A spin-1 Coulomb problem with Rashba coupling, in an in-plane Zeeman field

In effective atomic units, H = ½p² + (S_xp_y − S_yp_x) − ½S_x − 1/r, with spin-1 matrices S. Enclose E, the lowest level with even parity under x → −x combined with 2S_x² − 1, in the 2D continuum.

Bounds are rounded outwards (lower ones down, upper ones up), and each ε up to which W ≥ 0 is proved is rounded down. Gaps and percentages come from the printed numbers.

Without the attraction, H₀ has the lowest band ½p² − √((p_y − 0.5)² + p_x²). At its minimum the spin lies along the field, and the energy is E₀ = −1²/2 − 0.5 = −1. Below, a label (m, spin) stands for its normalized projection on the mirror sector, so that m = 0 with +1 has the spinor (|+1⟩ + |−1⟩)/√2.

Absorbing the coupling into a matrix gauge field costs at most (1 + 1)/2, so the diamagnetic inequality gives E ≥ −2 − 1 − 0.5 = −3.5. Giving 0.33p² to the attraction puts its lowest level in this sector, n = 1/2, at −2/0.66. Then the band of H₀ − 0.33p² starts at −1²/0.68 − 0.5 = −67/34. Together, E ≥ −5.001. From above, the trial function e^(−λr) with n, m, spin = 1/2, 0, 0 has ⟨H⟩ = 0.5λ² − 2λ, and λ = 2 gives E ≤ −2.

To prove E ≥ ε, show that H − ε has no negative eigenvalue. For a share t of the kinetic energy, write H − ε = [t(p² + λ²)/2 − 1/r] + W. The bracket is diagonal in the Sturmians, which are Coulomb functions with the common exponent λ and ⟨1/r⟩ = 1. Its entries are tλn − 1, with n = radial nodes + |m| + ½, so only the first few are negative. If W ≥ 0, then W ≥ WP(PWP)⁻¹PW for any projector P (Aronszajn), and with P on a few Sturmians that leaves a finite matrix.

Now P takes all Sturmians with n ≤ N. The upper bound is Rayleigh–Ritz's in the same shells, with its own λ, and both are checked in interval arithmetic.
N | functions | λ | t | lower | upper | gap/binding | seconds, given λ
1/2 | 2 | 2.4 | 0.59 | −3.42 | −2.50 | 0.42 | 0.009
3/2 | 7 | 2.4 | 0.55 | −3.231 | −3.168 | 0.028 | 0.009
5/2 | 15 | 2.4 | 0.55 | −3.2134 | −3.2096 | 0.0017 | 0.01
9/2 | 40 | 2.4 | 0.55 | −3.2122678 | −3.2122552 | 5.7e-6 | 0.01
13/2 | 77 | 2.4 | 0.55 | −3.212264290 | −3.212264250 | 1.8e-8 | 0.02
The binding energy obeys 2.212264250 ≤ E₀ − E ≤ 2.212264290, and relative gaps use its lower end. The earlier lower bounds fall short of the best upper one by 13% (diamagnetic inequality) and 81% (shared kinetic energy).

At N = 5/2 and λ = 2.4, a small t leaves more Sturmians with tλn < 1, and a large t makes W ≥ 0 fail sooner:
t | 1/(tλ) | W ≥ 0 is proved up to ε = | lower
0.06 | 6.94 | −1.205 | none found
0.1 | 4.17 | −1.344 | none found
0.3 | 1.39 | −2.079 | −3.2199
0.55 | 0.758 | −3.196 | −3.2134
0.77 | 0.541 | −4.892 | −4.90

The best Ritz function's moments (uncertified), with the first trial's in brackets, are ⟨1/r⟩ ≈ 4.12 (4.00), ⟨r⟩ ≈ 0.478 (0.500), ⟨S_xp_y − S_yp_x⟩ ≈ −1.41 (0) and ⟨S_x⟩ ≈ 0.894 (0). The weights of abs(m) = 0, 1 and 2 are 0.8239, 0.1716 and 0.0045.

Other levels, bounded the same way:
sector | level | lower | upper | level − E ≥ | ≤
odd mirror parity | 1 | −2.5520 | −2.5518 | 0.6602 | 0.6605

The sector's lowest level of H + gS_x is concave in g, and its slope is the mean ⟨S_x⟩. So the chords between lower bounds at ±g and E ≤ −3.212264250 enclose that mean.
g | lower at g | lower at −g | mean ≥ | ≤
0.1 | −3.124278288 | −3.302746403 | 0.879 | 0.905
0.01 | −3.203333400 | −3.221219491 | 0.8930 | 0.8956
0.002 | −3.210476130 | −3.214053422 | 0.89406 | 0.89459